H beside a point charge of −0.25 at a separation of 2.5, lowest π state: a two-sided bound from Temple's inequality, and the terms that raise the lower bound

An electron moves around two fixed point charges on the z axis: A, of charge 1, at z = −1.25, and B, of charge −0.25, at z = 1.25. Its distances are a from A and b from B. E is the lowest level with angular momentum 1 about the z axis. In atomic units, without the constant Coulomb energy between A and B,
  H = −∇²/2 + V, with V = 1/(4b) − 1/a.
The task is to bound E from both sides, without a basis set. Proved bounds are rounded outwards at each step, starting from unrounded values. The window and the final percentages come from the printed energies, and a number after “at most” is rounded up.

Use the prolate spheroidal coordinates λ = 2(a + b)/5 and μ = 2(a − b)/5, and let p = λ² − μ², so that λ ≥ 1, −1 ≤ μ ≤ 1 and V = μ/p − 3λ/(5p). The lowest state is unique and has no nodes beyond those that its symmetry forces, so it is χ times a function of λ and μ, where χ = x + iy. As ∇²χ = 0, ∇²(χf) = χΔf, where Δf = ∇²f + 2∇χ·∇f/χ. Then
  |∇λ|² = 16(λ² − 1)/(25p), |∇μ|² = 16(1 − μ²)/(25p), ∇λ·∇μ = 0, Δλ = 64λ/(25p), Δμ = −64μ/(25p).

Let E₁ be the next level among states of this form, or the start of their continuum if there is none. On these states (H − E)(H − E₁) ≥ 0, as no level lies between. For a trial state with mean ⟨H⟩ < E₁ and variance σ² = ⟨H²⟩ − ⟨H⟩², that gives
  ⟨H⟩ − σ²/(E₁ − ⟨H⟩) ≤ E ≤ ⟨H⟩ (Temple's inequality).
E₁ may be replaced by a proved lower bound that is still above ⟨H⟩, but not by a variational estimate, which is too high. So first bound E₁ from below.

Leaving out the nonnegative term 1/(4b) can only lower each level. What is left is K = −∇²/2 − 1/a. This is hydrogen-like, with levels −1/(2n²), and among all states with this angular momentum about the axis there is one with n = 2 below those with n = 3. This proves E₁ ≥ −1/18 ≥ −0.0556.

So use E₁ ≥ −0.0556. Now take ψ = χP exp(−S). For any function g,
  H(χg exp(−S)) = χ(Wg + ∇S·∇g − Δg/2) exp(−S), with W = V + ΔS/2 − |∇S|²/2.
The variance is the mean square of Hψ/ψ − ⟨H⟩, the deviation of the local energy. Each round shows how much of it lies in a few regions, but chooses its term by scanning a fixed list of 17 terms for P and 3 for S. A constant in a denominator is tried at two values, and the better is used. Terms are ranked by the lower bound that they give. The best term, one of the next four, the one with the lowest ⟨H⟩ and a few drawn at random are shortlisted and optimized more thoroughly, and the best of them is kept. A large variational calculation, which is no part of the proof, is done first to set the regions and the constants, to measure gains and to judge when to stop.
The tables below are only computed. Those of the shortlists use unrounded values, and leave out near-ties with the best. For each state that is kept, P is optimized again after S is rounded, and ⟨H⟩ and σ² are enclosed by quadrature with rigorous error bounds.

Start with S = 0.512λ + 0.75μ and P = 1. The local energy is
  W = −0.08388608(λ² − 1)/p − 0.18(1 − μ²)/p + 0.05536λ/p + 0.04μ/p,
so its mean and variance follow from those of its terms, which are shown rounded:
  term | mean | covariances with the terms so far
  (λ² − 1)/p | 0.9468580 | 0.00421571
  (1 − μ²)/p | 0.0531420 | −0.00421571, 0.00421571
  λ/p | 0.242396 | −0.00689082, 0.00689082, 0.0149922
  μ/p | −0.0199283 | 0.00084723, −0.00084723, −0.00318829, 0.00279695
Then ⟨H⟩ ≈ −0.0763719 and σ² ≤ 8.44×10⁻⁶. Temple's correction is at most 8.44×10⁻⁶/0.0207 ≤ 4.08×10⁻⁴, which proves −0.076780 ≤ E ≤ −0.076371.

Round 1. Of five regions, which may overlap, those with the most variance are:
  region | probability | share of σ² | mean deviation there
  a < 2.5 | 6% | 47% | −0.0017
  μ < −0.8 | 8% | 14% | 0.0022
  μ > 0.4 | 7% | 29% | 0.0033
With S = αλ + βμ, some shortlisted terms for P have these values of ∇S·∇g − Δg/2:
  g = 1/(3 + λ): (16α(1 − λ²)/(3 + λ)² + 32λ/(3 + λ)² + 16(1 − λ²)/(3 + λ)³)/(25p)
  g = λμ²: (16λ(3μ² − 1) + 32βλ(μ − μ³) + 16αμ²(λ² − 1))/(25p)
  g = μ⁵: (160(2μ⁵ − μ³) + 80β(μ⁴ − μ⁶))/(25p)
  g = λ²: (16 − 32αλ − 80λ² + 32αλ³)/(25p)
  g = μ: (16β(1 − μ²) + 32μ)/(25p)
With all the parameters optimized again for each shortlisted term:
  term | its coefficient | ⟨H⟩ | σ² | lower bound
  1/(3 + λ) in P | 0.82 | −0.0763976 | 5.01×10⁻⁶ | −0.076639
  λμ² in P | −0.010 | −0.0763710 | 5.38×10⁻⁶ | −0.076630
  μ⁴ in S | 0.017 | −0.0763742 | 6.24×10⁻⁶ | −0.076675
  μ² in S | 0.029 | −0.0763740 | 3.91×10⁻⁶ | −0.076562
  μ⁵ in P | 0.0080 | −0.0763732 | 7.88×10⁻⁶ | −0.076753
  λ² in P | 0.0028 | −0.0763909 | 5.64×10⁻⁶ | −0.076662
  μ in P | −0.25 | −0.0763740 | 3.81×10⁻⁶ | −0.076557
Keep μ in P, although 1/(3 + λ) in P gives a lower ⟨H⟩. Rounded, S = 0.513λ + 0.51μ and P = 1 − 0.255μ.
Then ⟨H⟩ ≈ −0.0763761 and σ² ≤ 3.78×10⁻⁶. Temple's correction is at most 3.78×10⁻⁶/0.0207 ≤ 1.83×10⁻⁴, which proves −0.076560 ≤ E ≤ −0.076376.

Round 2. Of five regions, which may overlap, those with the most variance are:
  region | probability | share of σ² | mean deviation there
  a < 2.5 | 6% | 43% | −0.0011
  λ > 8.59 | 7% | 16% | −0.0030
  μ < −0.8 | 8% | 10% | 0.0001
With S = αλ + βμ, some shortlisted terms for P have these values of ∇S·∇g − Δg/2:
  g = μ⁴: (32(7μ⁴ − 3μ²) + 64β(μ³ − μ⁵))/(25p)
  g = 1/λ²: (48/λ⁴ + 32α/λ³ + 16/λ² − 32α/λ)/(25p)
With all the parameters optimized again for each shortlisted term:
  term | its coefficient | ⟨H⟩ | σ² | lower bound
  λμ² in P | no gain (meaning under about 1% of what is left to gain)
  λ² in P | 0.0029 | −0.07639849 | 9.89×10⁻⁷ | −0.0764461
  μ² in S | no gain
  μ⁴ in P | no gain
  1/(3 + λ) in P | 0.80 | −0.07640384 | 4.48×10⁻⁷ | −0.0764254
  1/λ² in P | 0.030 | −0.07639302 | 1.45×10⁻⁶ | −0.0764630
Keep 1/(3 + λ) in P. Rounded, S = 0.493λ + 0.51μ and P = 1 − 0.3μ + 0.8/(3 + λ).
Then ⟨H⟩ ≈ −0.07640409 and σ² ≤ 4.53×10⁻⁷. Temple's correction is at most 4.53×10⁻⁷/0.0208 ≤ 2.18×10⁻⁵, which proves −0.0764259 ≤ E ≤ −0.0764040.

Round 3. Of five regions, which may overlap, those with the most variance are:
  region | probability | share of σ² | mean deviation there
  a < 2.5 | 6% | 39% | −0.0001
  μ < −0.8 | 8% | 20% | 0.0006
  μ > 0.4 | 7% | 28% | −0.0010
With S = αλ + βμ, some shortlisted terms for P have these values of ∇S·∇g − Δg/2:
  g = 1/(10 + λ − μ): (32(λ + μ)/(10 + λ − μ)² + 16α(1 − λ²)/(10 + λ − μ)² + 16β(1 − μ²)/(10 + λ − μ)² + 16(μ² − λ²)/(10 + λ − μ)³)/(25p)
  g = λ: (16α(λ² − 1) − 32λ)/(25p)
  g = μ²: (−16 + 32βμ + 80μ² − 32βμ³)/(25p)
With all the parameters optimized again for each shortlisted term:
  term | its coefficient | ⟨H⟩ | σ² | lower bound
  1/(10 + λ − μ) in P | −3.1 | −0.076406839 | 5.84×10⁻⁸ | −0.07640965
  λ in P | 0.031 | −0.076406603 | 9.90×10⁻⁸ | −0.07641136
  μ² in P | −0.035 | −0.076407071 | 9.17×10⁻⁸ | −0.07641148
  μ² in S | 0.030 | −0.076407241 | 1.18×10⁻⁷ | −0.07641289
Keep 1/(10 + λ − μ) in P, although μ² in S gives a lower ⟨H⟩. Rounded, S = 0.501λ + 0.516μ and P = 1 − 0.214μ + 0.99/(3 + λ) − 3.04/(10 + λ − μ).
Then ⟨H⟩ ≈ −0.076406923 and σ² ≤ 5.71×10⁻⁸. Temple's correction is at most 5.71×10⁻⁸/0.0208 ≤ 2.75×10⁻⁶, which proves −0.07640968 ≤ E ≤ −0.07640692.

Round 4. Of five regions, which may overlap, those with the most variance are:
  region | probability | share of σ² | mean deviation there
  a < 2.5 | 6% | 26% | 0.00015
  λ > 8.59 | 8% | 32% | −0.00041
  μ > 0.4 | 7% | 23% | 0.00004
With S = αλ + βμ, some shortlisted terms for P have these values of ∇S·∇g − Δg/2:
  g = 1/(10 + λ): (16α(1 − λ²)/(10 + λ)² + 32λ/(10 + λ)² + 16(1 − λ²)/(10 + λ)³)/(25p)
With all the parameters optimized again for each shortlisted term:
  term | its coefficient | ⟨H⟩ | σ² | lower bound
  λ in P | no gain
  λμ² in P | −0.00051 | −0.076406860 | 5.55×10⁻⁸ | −0.07640953
  μ² in P | −0.020 | −0.076407222 | 2.42×10⁻⁸ | −0.07640838
  1/(10 + λ) in P | 4.0 | −0.076407269 | 2.70×10⁻⁸ | −0.07640857
  λ² in P | 0.00026 | −0.076407051 | 4.26×10⁻⁸ | −0.07640910
Keep μ² in P, although 1/(10 + λ) in P gives a lower ⟨H⟩. Rounded, S = 0.4985λ + 0.62μ and P = 1 − 0.128μ + 0.95/(3 + λ) − 2.34/(10 + λ − μ) − 0.0206μ².
Then ⟨H⟩ ≈ −0.076407215 and σ² ≤ 2.45×10⁻⁸. Temple's correction is at most 2.45×10⁻⁸/0.0208 ≤ 1.18×10⁻⁶, which proves −0.07640840 ≤ E ≤ −0.07640721.

Round 5. Of five regions, which may overlap, those with the most variance are:
  region | probability | share of σ² | mean deviation there
  a < 2.5 | 6% | 26% | 0.00015
  λ > 8.59 | 8% | 33% | −0.00027
  μ > 0.4 | 7% | 22% | 0.00004
With S = αλ + βμ, some shortlisted terms for P have these values of ∇S·∇g − Δg/2:
  g = μ²/λ: (−16/λ + 16μ²/λ³ + 16αμ²/λ² + 32βμ/λ + 96μ²/λ − 16αμ² − 32βμ³/λ)/(25p)
  g = μ³: (48(3μ³ − μ) + 48β(μ² − μ⁴))/(25p)
  g = λ³: (48(λ − 3λ³) + 48α(λ⁴ − λ²))/(25p)
With all the parameters optimized again for each shortlisted term:
  term | its coefficient | ⟨H⟩ | σ² | lower bound
  μ²/λ in P | 0.00088 | −0.076407218 | 2.39×10⁻⁸ | −0.07640837
  λ in P | no gain
  μ³ in P | −0.0029 | −0.076407360 | 1.07×10⁻⁸ | −0.07640787
  λ³ in P | 0.000010 | −0.076407309 | 1.64×10⁻⁸ | −0.07640810
Keep μ³ in P. Rounded, S = 0.496λ + 0.68μ and P = 1 − 0.077μ + 0.916/(3 + λ) − 1.64/(10 + λ − μ) − 0.03μ² − 0.0027μ³.
Then ⟨H⟩ ≈ −0.0764073615 and σ² ≤ 1.09×10⁻⁸. Temple's correction is at most 1.09×10⁻⁸/0.0208 ≤ 5.25×10⁻⁷, which proves −0.076407887 ≤ E ≤ −0.076407361.

Round 6. Of five regions, which may overlap, those with the most variance are:
  region | probability | share of σ² | mean deviation there
  a < 2.5 | 6% | 42% | 0.00011
  λ > 8.59 | 8% | 19% | −0.00012
  μ > 0.4 | 7% | 15% | −0.00004
With S = αλ + βμ, some shortlisted terms for P have these values of ∇S·∇g − Δg/2:
  g = 1/(3 + λ − μ): (32(λ + μ)/(3 + λ − μ)² + 16α(1 − λ²)/(3 + λ − μ)² + 16β(1 − μ²)/(3 + λ − μ)² + 16(μ² − λ²)/(3 + λ − μ)³)/(25p)
With all the parameters optimized again for each shortlisted term:
  term | its coefficient | ⟨H⟩ | σ² | lower bound
  μ⁵ in P | no gain
  μ³ in S | −0.0034 | −0.0764073627 | 1.05×10⁻⁸ | −0.076407867
  λ² in P | 0.000071 | −0.0764073686 | 1.01×10⁻⁸ | −0.076407855
  1/(3 + λ − μ) in P | −0.094 | −0.0764073814 | 8.62×10⁻⁹ | −0.076407796
  μ⁴ in S | no gain
  1/λ² in P | 0.0031 | −0.0764073869 | 4.97×10⁻⁹ | −0.076407626
Keep 1/λ² in P. Rounded, S = 0.4944λ + 0.72μ and P = 1 − 0.0427μ + 0.823/(3 + λ) − 0.84/(10 + λ − μ) − 0.0348μ² − 0.0042μ³ + 0.003/λ².
Then ⟨H⟩ ≈ −0.0764073850 and σ² ≤ 5.13×10⁻⁹. Temple's correction is at most 5.13×10⁻⁹/0.0208 ≤ 2.47×10⁻⁷, which proves −0.076407633 ≤ E ≤ −0.076407385.
Only six rounds were planned, so stop here.

The window is 2.5×10⁻⁷ wide, at most 3.3×10⁻⁶ of the binding energy below the continuum for this symmetry at 0. The large variational calculation gives E ≈ −0.076407420 and E₁ ≤ −0.0325 (computed). So 86% of the window lies below E, and a better bound on E₁ could cut Temple's correction by at most 53%.